Exactly solvable pieces for the spin-1/2 Heisenberg model on a bond-depleted triangular lattice, J = (1, 1, 1, 1)

Spins 1/2 sit on an infinite triangular lattice with 1/6 of its bonds removed. Its 2D cell has four sites (A1, A2, B1, B2), and A1(1,0) is A1 shifted by (1,0) cells. Each cell's ten bonds form four symmetry classes:
class 1, J₁ = 1: A1–A1(1,0), A2–A2(1,0) (making chains)
class 2, J₂ = 1: A1–B2(0,−1), A1–B2(−1,−1), A2–B1, A2–B1(−1,0) (making chains)
class 3, J₃ = 1: B1–B2, B1–B2(1,0) (making chains)
class 4, J₄ = 1: A1–A2, A1–A2(−1,0) (making chains)
H = Σ J Sᵢ·Sⱼ counts each bond once, with ħ = 1. Bound the ground-state energy per site, e.

Decimal bounds are rounded outwards (lower ones down, upper ones up). Gaps and percentages come from the printed numbers.

Let cₖ be the mean of ⟨S·S⟩ over class k. The classes have 1/2, 1, 1/2 and 1/2 bonds per site, so e = (1/2)c₁ + c₂ + (1/2)c₃ + (1/2)c₄. An operator inequality on a small piece, averaged over its symmetry copies, constrains c₁, c₂, c₃ and c₄ in any state. Minimizing e under such constraints gives a lower bound. A piece's sites are numbered as listed, and a sum of spins shares its letter with its quantum number.

Single bonds allow −3/4 ≤ c₁, c₂, c₃, c₄ ≤ 1/4, so e ≥ −15/8, with the optimum c = (−3/4, −3/4, −3/4, −3/4).

Stars.
(a) On the four-arm star {B1, A2, B2, A2(1,0), B2(1,0)}, K = S₂+S₃+S₄+S₅ and T = S₁+K give S₁·K = (1/2)T(T+1) − (1/2)K(K+1) − 3/8, with minimum −3/2 at (K, T) = (2, 3/2) (next −1 at (1, 1/2), then 0 at (0, 1/2)). Its bonds 1–2, 1–4 (class 2) and 1–3, 1–5 (class 3) give 2c₂ + 2c₃ ≥ −3/2, which the last optimum's −3 violates.
(b) On the six-arm star {A1, A2, A1(1,0), A1(−1,0), A2(−1,0), B2(0,−1), B2(−1,−1)}, K = S₂+…+S₇ and T = S₁+K give S₁·K = (1/2)T(T+1) − (1/2)K(K+1) − 3/8, with minimum −2 at (K, T) = (3, 5/2) (next −3/2 at (2, 3/2), then −1 at (1, 1/2)). Its bonds 1–3, 1–4 (class 1), 1–6, 1–7 (class 2) and 1–2, 1–5 (class 4) give 2c₁ + 2c₂ + 2c₄ ≥ −2, which the last optimum's −9/2 violates.
By (a) and (b), e = (1/4)(2c₂ + 2c₃) + (1/4)(2c₁ + 2c₂ + 2c₄) ≥ −3/8 − 1/2 = −7/8, now at c = (−1/4, −1/2, −1/4, −1/4).

Simplices.
(c) On the triangle {A1, A1(1,0), B2(0,−1)}, T = S₁+S₂+S₃ gives S₁·S₂ + S₁·S₃ + S₂·S₃ = (1/2)T(T+1) − 9/8, with minimum −3/4 at T = 1/2 (next 3/4 at 3/2). Its bonds 1–2 (class 1) and 1–3, 2–3 (class 2) give c₁ + 2c₂ ≥ −3/4, which the last optimum's −5/4 violates.
(d) The triangle {A1, A2, A2(−1,0)} has the levels of (c). Its bonds 2–3 (class 1) and 1–2, 1–3 (class 4) give c₁ + 2c₄ ≥ −3/4, which the last optimum's −3/4 just meets.
By (a), (c) and (d), e = (1/4)(2c₂ + 2c₃) + (1/4)(c₁ + 2c₂) + (1/4)(c₁ + 2c₄) ≥ −3/8 − 3/16 − 3/16 = −3/4, now at c = (−1/4, −1/4, −1/2, −1/4).

Complete multipartite pieces gain nothing, as c = (−1/4, −1/4, −1/2, −1/4) still satisfies all 3 inequalities kept for these pieces, which aren't listed here.

Pieces with weighted inner bonds.
(e) On the 5-site piece {A1, B2(0,−1), B2(−1,−1), A2, A2(−1,0)}, K = S₄+S₅, L = S₂+S₃+K and T = S₁+L give 2S₁·L + S₄·S₅ = T(T+1) − L(L+1) + (1/2)K(K+1) − 3/2, with minimum −11/4 at (K, L, T) = (0, 1, 1/2) and (1, 2, 3/2) (next −7/4 at (1, 1, 1/2)). Its bonds 4–5 (class 1), 1–2, 1–3 (class 2) and 1–4, 1–5 (class 4), counted with their weights, give c₁ + 4c₂ + 4c₄ ≥ −11/4, which the last optimum's −9/4 satisfies.
(f) The 5-site piece {B1, B2, B2(1,0), A2, A2(1,0)} has the levels of (e). Its bonds 4–5 (class 1), 1–4, 1–5 (class 2) and 1–2, 1–3 (class 3), counted with their weights, give c₁ + 4c₂ + 4c₃ ≥ −11/4, which the last optimum's −13/4 violates.
(g) On the three-triangle windmill {A1, A2, A2(−1,0), A1(1,0), B2(0,−1), A1(−1,0), B2(−1,−1)}, K = S₂+S₃, L = S₄+S₅, M = S₆+S₇, N = K+L+M and T = S₁+N give 2S₁·N + S₆·S₇ + S₄·S₅ + S₂·S₃ = T(T+1) − N(N+1) + (1/2)M(M+1) + (1/2)L(L+1) + (1/2)K(K+1) − 3, with minimum −13/4 at (K, L, M, N, T) = (0, 0, 1, 1, 1/2), (0, 1, 1, 2, 3/2) and (1, 1, 1, 3, 5/2) (next −9/4), up to swapping like groups of sites. Its bonds 1–4, 1–6, 2–3 (class 1), 1–5, 1–7, 4–5, 6–7 (class 2) and 1–2, 1–3 (class 4), counted with their weights, give 5c₁ + 6c₂ + 4c₄ ≥ −13/4, which the last optimum's −15/4 violates.
By (d), (e), (f) and (g), e = (1/18)(c₁ + 2c₄) + (1/24)(c₁ + 4c₂ + 4c₄) + (1/8)(c₁ + 4c₂ + 4c₃) + (1/18)(5c₁ + 6c₂ + 4c₄) ≥ −1/24 − 11/96 − 11/32 − 13/72 = −49/72, now at c = (1/36, −11/36, −7/18, −7/18).

Trial states give upper bounds.
Put A2 and B2 down and A1 and B1 up in every cell. Then 0 of 2, 4 of 4, 2 of 2 and 2 of 2 bonds are antiparallel, so c = (1/4, −1/4, −1/4, −1/4) and e ≤ −3/8 = −0.375.
On each antiparallel bond, with i up and j down, now apply exp(−2iθ SˣᵢSʸⱼ), and write s = sin θ, u = cos θ. These gates commute, and a partner of spin S shortens a site's mean spin by u^(2S). Summing 2S over a site's partners gives m = 4. With g = uᵐ⁻¹, a gated bond's ⟨S·S⟩ is multiplied by gᵢgⱼ + s(gᵢ + gⱼ), and any other's by u^(2S) for each partner that its ends don't share:
  c₁ = (1/4)u⁴
  c₂ = −(1/4)u⁶ − (1/2)su³
  c₃ = −(1/4)u⁶ − (1/2)su³
  c₄ = −(1/4)u⁶ − (1/2)su³
At s = 0.3, c ≈ (0.207025, −0.318605, −0.318605, −0.318605) and e ≤ −0.5336.
Or isolate the braced square {A1, A1(1,0), A2, B2(0,−1)} and the square {B1, B1(1,0), A2(1,0), B2(1,0)}, repeated by (2,0) and (0,1). Rotation-averaged ground states make all other bonds vanish. On {A1, A1(1,0), A2, B2(0,−1)}, K = S₃+S₄ and T = S₁+S₂+K give S₁·S₂ + S₁·K + S₂·K = (1/2)T(T+1) − (1/2)K(K+1) − 3/4, with minimum −7/4 at (K, T) = (1, 0). On {B1, B1(1,0), A2(1,0), B2(1,0)}, K = S₁+S₂, L = S₃+S₄ and T = K+L give K·L = (1/2)T(T+1) − (1/2)L(L+1) − (1/2)K(K+1), with minimum −2 at (K, L, T) = (1, 1, 0). So e ≤ (−7/4 − 2)/8 = −15/32 = −0.46875.

Each row keeps the pieces above it, except in the last column. Gaps run from the exact fractions above to the −0.5336 of the gated state, relative to its magnitude.
pieces added | inequalities kept for these pieces (the strongest for each left side) | e ≥ | gap | e ≥ from these and single bonds
single bonds | 8 | −1.8750 | 251% | −1.8750
stars | 20 | −0.8750 | 64% | −0.8750
simplices | 2 | −0.7500 | 41% | −1.0000
complete multipartite pieces | 3 | −0.7500 | 41% | −1.3750
pieces with weighted inner bonds | 65 | −0.6806 | 28% | −0.6806
The last column also rests on:
  2c₁ + 2c₄ ≥ −2, from equal weights on the square {A1, A2, A1(1,0), A2(−1,0)} (opposite corners first)
  2c₂ + 2c₃ ≥ −2, from equal weights on the square {A1, B1(−1,−1), B2(0,−1), B2(−1,−1)} (opposite corners first)
  2c₁ + 4c₄ ≥ −3/2, from weights 2 (3–4) and 1 (1–3, 1–4, 2–3, 2–4) on the braced square {A1(1,0), A2(−1,0), A1, A2}
  for simplices, e = (1/4)(−c₁) + (1/2)c₃ + (1/2)(c₁ + 2c₂) + (1/4)(c₁ + 2c₄) ≥ −1/16 − 3/8 − 3/8 − 3/16 = −1
  for complete multipartite pieces, e = (1/2)c₂ + (1/4)(2c₁ + 2c₄) + (1/4)(2c₂ + 2c₃) ≥ −3/8 − 1/2 − 1/2 = −11/8
  for pieces with weighted inner bonds, e = (1/36)(2c₁ + 4c₄) + (1/24)(c₁ + 4c₂ + 4c₄) + (1/8)(c₁ + 4c₂ + 4c₃) + (1/18)(5c₁ + 6c₂ + 4c₄) ≥ −1/24 − 11/96 − 11/32 − 13/72 = −49/72
Of the inequalities kept in all rows together, 80 aren't printed above, as no bound in the table needs them.

So −0.6806 ≤ e ≤ −0.5336. The gated state leaves slack 0.3198 in (d), 0.4082 in (e), 0.4082 in (f) and 1.0991 in (g). Multiplied by 1/18, 1/24, 1/8 and 1/18, that is 12%, 12%, 35% and 42% of the gap of 0.1470 (101% in all, owing to rounding). With e ≤ −0.5336, single bonds and the lettered inequalities force −0.500 ≤ c₂ ≤ 0.183; −0.683 ≤ c₃ ≤ −0.025; −0.500 ≤ c₄ ≤ 0.183.

Varying J₄ alone also uses:
  4c₁ + 3c₂ ≥ −9/4, from weights 2 (1–2, 1–3, 1–4) and 1 (3–4) on the tailed triangle {A1, A1(−1,0), A1(1,0), B2(0,−1)}
  4c₁ + 6c₂ ≥ −5/2, from weights 2 (1–2, 1–3, 1–4, 1–5) and 1 (2–3, 4–5) on the bow tie {A1, A1(1,0), B2(0,−1), A1(−1,0), B2(−1,−1)}
The bound is then a broken line:
J₄ | optimal c | e ≥
0 to 1/3 | (−1/2, −1/12, −23/48, −1/16) | −55/96 − (1/32)J₄
1/3 to 1/2 | (−1/4, −1/4, −3/8, −1/8) | −9/16 − (1/16)J₄
1/2 to 5/7 | (1/12, −5/12, −7/24, −7/24) | −25/48 − (7/48)J₄
5/7 to 2 | (1/36, −11/36, −7/18, −7/18) | −35/72 − (7/36)J₄